Weighted Anderson clusters for the spin-(½, 2) Heisenberg ladder with second-neighbour leg bonds

Each cell n ∈ ℤ has spins aₙ and bₙ of lengths ½ and 2 (ħ = 1), and

H = Σₙ [aₙ·aₙ₊₁ + bₙ·bₙ₊₁ + 0.75 aₙ·bₙ + 0.5 (aₙ·aₙ₊₂ + bₙ·bₙ₊₂)].

Bound the ground-state energy per cell, e, by sharing each coupling among its copies in a finite cluster, equally and then optimally.

Gaps come from the printed, rounded bounds.

If the translates of K add up to H, then e is at least K's lowest level. All bounds are verified and rounded outwards. On the consecutive sites b₁, a₂, b₂, a₃, b₃, a₄ (written b₁…a₄), equal shares give

K = (1/2) (a₂·a₃ + a₃·a₄ + b₁·b₂ + b₂·b₃ + a₂·a₄ + b₁·b₃) + (3/8) (a₂·b₂ + a₃·b₃).

The lowest sectors of K begin at −5.504 for total spin ½ (16 multiplets), −5.128 for 3/2 (29), −4.283 for 5/2 (33) and −2.975 for 7/2 (28). So e ≥ −5.504.

The lowest multiplet has ⟨a₂·a₃⟩ = −0.30 and ⟨a₃·a₄⟩ = −0.12; ⟨b₁·b₂⟩ = −3.32 and ⟨b₂·b₃⟩ = −1.90. To first order, moving part of a positive coupling to a copy with a higher mean raises the level. Optimizing and rounding gives

K = 0.46 a₂·a₃ + 0.54 a₃·a₄ + 0.47 b₁·b₂ + 0.53 b₂·b₃ + 0.35 a₂·b₂ + 0.4 a₃·b₃ + 0.5 a₂·a₄ + 0.5 b₁·b₃.

The lowest sectors of K begin at −5.462 for total spin ½, −5.193 for 3/2, −4.444 for 5/2 and −3.187 for 7/2. So e ≥ −5.462.

Matrix-product states of bond dimension χ give e ≤ −4.449 (χ = 2), −4.584 (χ = 4), −4.658 (χ = 8), −4.692 (χ = 16), −4.708 (χ = 32) and −4.712 (χ = 48). For 5 of the 7 clusters tried, picked by their results, the table has the lower bound with equal shares, that level's total spin, and the bound with optimized shares. A gap is the distance to −4.712 as a fraction of |e| ≈ 4.712.

cluster | spins | states | equal shares | total spin | gap | optimized | gap | time
a₁…b₃ | 6 | 1000 | −5.404 | degenerate | 15% | −5.404 | 15% | 0.01 s
a₁…a₄ | 7 | 2000 | −5.483 | 0 | 16% | −5.393 | 14% | 0.09 s
b₁…b₄ | 7 | 5000 | −5.630 | ½ | 19% | −5.054 | 7.3% | 0.2 s
b₁…a₅ | 8 | 10000 | −5.569 | 1 | 18% | −5.034 | 6.8% | 0.5 s
a₁…a₅ | 9 | 20000 | −5.596 | ½ | 19% | −5.025 | 6.6% | 1 s

So −5.025 ≤ e ≤ −4.712. The lower bound comes from the row a₁…a₅, by a separate certificate that is not printed. On a₁…a₄ optimizing gains 0.090. With the rest kept equal, reweighting aₙ·aₙ₊₁ and bₙ·bₙ₊₁ alone recovers 94% of the unrounded gain; aₙ·bₙ alone, 21%; aₙ·aₙ₊₂ alone, under 0.1% (separate gains need not add up).

On a₁…a₅, the rounded shares below, listed from left to right, prove e ≥ −5.026. This cluster's −5.025 in the table above uses the shares before rounding. At the optimum, some state of the lowest level gives all copies of a term one mean. The means are uncertified.

term | copies' means at equal shares | new shares | common mean at the optimum | trial state
aₙ·aₙ₊₁ | −0.34, 0.01, −0.28, −0.26 | 0.17, 0.31, 0.36, 0.16 | −0.186 | −0.191
bₙ·bₙ₊₁ | −5.00, 2.82, −4.98 | 0.25, 0.5, 0.25 | −2.538 | −2.710
aₙ·bₙ | −1.23, −1.30, −1.32, −1.15 | 0.03, 0.28, 0.33, 0.11 | −1.252 | −1.263
aₙ·aₙ₊₂ | −0.21, −0.22, 0.03 | 0.18, 0.19, 0.13 | −0.152 | −0.107
bₙ·bₙ₊₂ | −3.95, −4.00 | 0.24, 0.26 | −2.571 | −1.621

With coupling J on aₙ·aₙ₊₂ and bₙ·bₙ₊₂, the cluster b₁…a₄ has these rounded best shares. The upper bounds use χ ≤ 16.

J | equal-share bound | shares of aₙ·aₙ₊₁ | bₙ·bₙ₊₁ | aₙ·bₙ | e ≥ | e ≤
0.25 | −5.115 | 0.6, 0.4 | 0.5, 0.5 | 0.5, 0.25 | −5.104 | −5.016
0.75 | −6.509 | 0.64, 0.36 | 0.46, 0.54 | 0.42, 0.33 | −6.462 | −5.280
1 | −7.735 | 0.46, 0.54 | 0.485, 0.515 | 0.41, 0.34 | −7.720 | −6.215
1.5 | −10.708 | 0.6, 0.4 | 0.48, 0.52 | 0.62, 0.13 | −10.622 | −8.418